Ranking 4 shapes of H₆⁵⁺

Shape I: Sites 1–6 are fixed at (0,0,0), (0,0,1), (1,0,0), (1,0,1), (1,1,1) and (2,1,1), in units of 1.1.
Shape II: Sites 1–6 are fixed at (0,0,0), (0,1,0), (1,0,0), (1,0,1), (1,1,1) and (2,1,1), in units of 1.1.
Shape III: Sites 1–6 are fixed at (0,0,1), (0,1,0), (0,1,1), (1,1,1), (2,0,1) and (2,1,1), in units of 1.1.
Shape IV: Sites 1–6 are fixed at (0,0,1), (0,1,0), (0,1,1), (0,2,1), (1,2,1) and (2,2,1), in units of 1.1.
Each site holds a proton. An electron in ℝ³ has H = −½Δ − Σ Zᵢ/rᵢ in atomic units, Zᵢ being the 6 charges and rᵢ its distances to them. How do I, II, III and IV rank by the ground energy E, and by E + U with the nuclear repulsion U?

Bounds are rounded outwards (lower ones down, upper ones up). Differences and the percentage come from the printed bounds.

First, each one's point group, its repulsion, and the upper bound from an atomic orbital exp(−Zᵢrᵢ) on the best site:
I (C₁): U = 6/1.1 + 5/√2.42 + 2/√3.63 + 1/√6.05 + 1/√7.26 is in [10.4960, 10.4961]. Site 4 feels the potential 3/1.1 + 2/1.56 ≈ 4.01, and gives E ≤ −3.73.
II (C₁): U = 5/1.1 + 5/√2.42 + 3/√3.63 + 1/√6.05 + 1/√7.26 is in [10.1118, 10.1119]. Site 3 feels the potential 2/1.1 + 2/1.56 + 1/1.91 ≈ 3.62, and gives E ≤ −3.52.
III (C₁): U = 5/1.1 + 4/√2.42 + 2/2.2 + 3/√6.05 + 1/√7.26 is in [9.6166, 9.6167]. Site 4 feels the potential 2/1.1 + 3/1.56 ≈ 3.74, and gives E ≤ −3.60.
IV (C₁): U = 5/1.1 + 3/√2.42 + 1/√3.63 + 2/2.2 + 2/√6.05 + 1/√7.26 + 1/√9.68 is in [9.4135, 9.4136]. Site 3 feels the potential 3/1.1 + 1/1.56 + 1/2.46 ≈ 3.77, and gives E ≤ −3.55.

By Lieb's monotonicity theorem, E can't fall if none of the 15 distances shrinks.
E(I) ≤ E(II): going from one to the other stretches R₂₄ from 1.1 to 1.91.

Write E = −k²/2. Relative to −½Δ + k²/2, each k/rᵢ has the eigenvalue 1/n on the nth shell of Sturmians (hydrogen orbitals with exponent k) about its site. Raising these to 1/(N+1) past shell N can only strengthen the attraction, and dropping them only weaken it, so finite matrices enclose E (Birman–Schwinger). The table has these enclosures, and how many of the 6 pairs they order.
N | I | II | III | IV | by E | by E+U | time
2 | [−4.88, −3.43] | [−4.75, −3.28] | [−4.66, −3.04] | [−4.65, −3.01] | 0 | 0 | 0.1 s
4 | [−4.59, −4.47] | [−4.45, −4.32] | [−4.26, −4.08] | [−4.23, −4.01] | 5 | 5 | 0.2 s
6 | [−4.573, −4.549] | [−4.422, −4.398] | [−4.226, −4.194] | [−4.196, −4.160] | 5 | 6 | 0.8 s
8 | [−4.5681, −4.5581] | [−4.418, −4.407] | [−4.220, −4.207] | [−4.190, −4.176] | 6 | 6 | 4.3 s

With the best bounds above, the differences in E are II − I in [0.140, 0.162], III − II in [0.187, 0.211] and IV − III in [0.017, 0.044]. So I < II < III < IV. The widest enclosure is 3.8% of the least difference between I and IV, 0.3681. The single orbitals wrongly put III below II and IV below II. The differences in E + U are III − IV in [0.159, 0.187], II − III in [0.284, 0.309] and I − II in [0.223, 0.245]. So IV < III < II < I.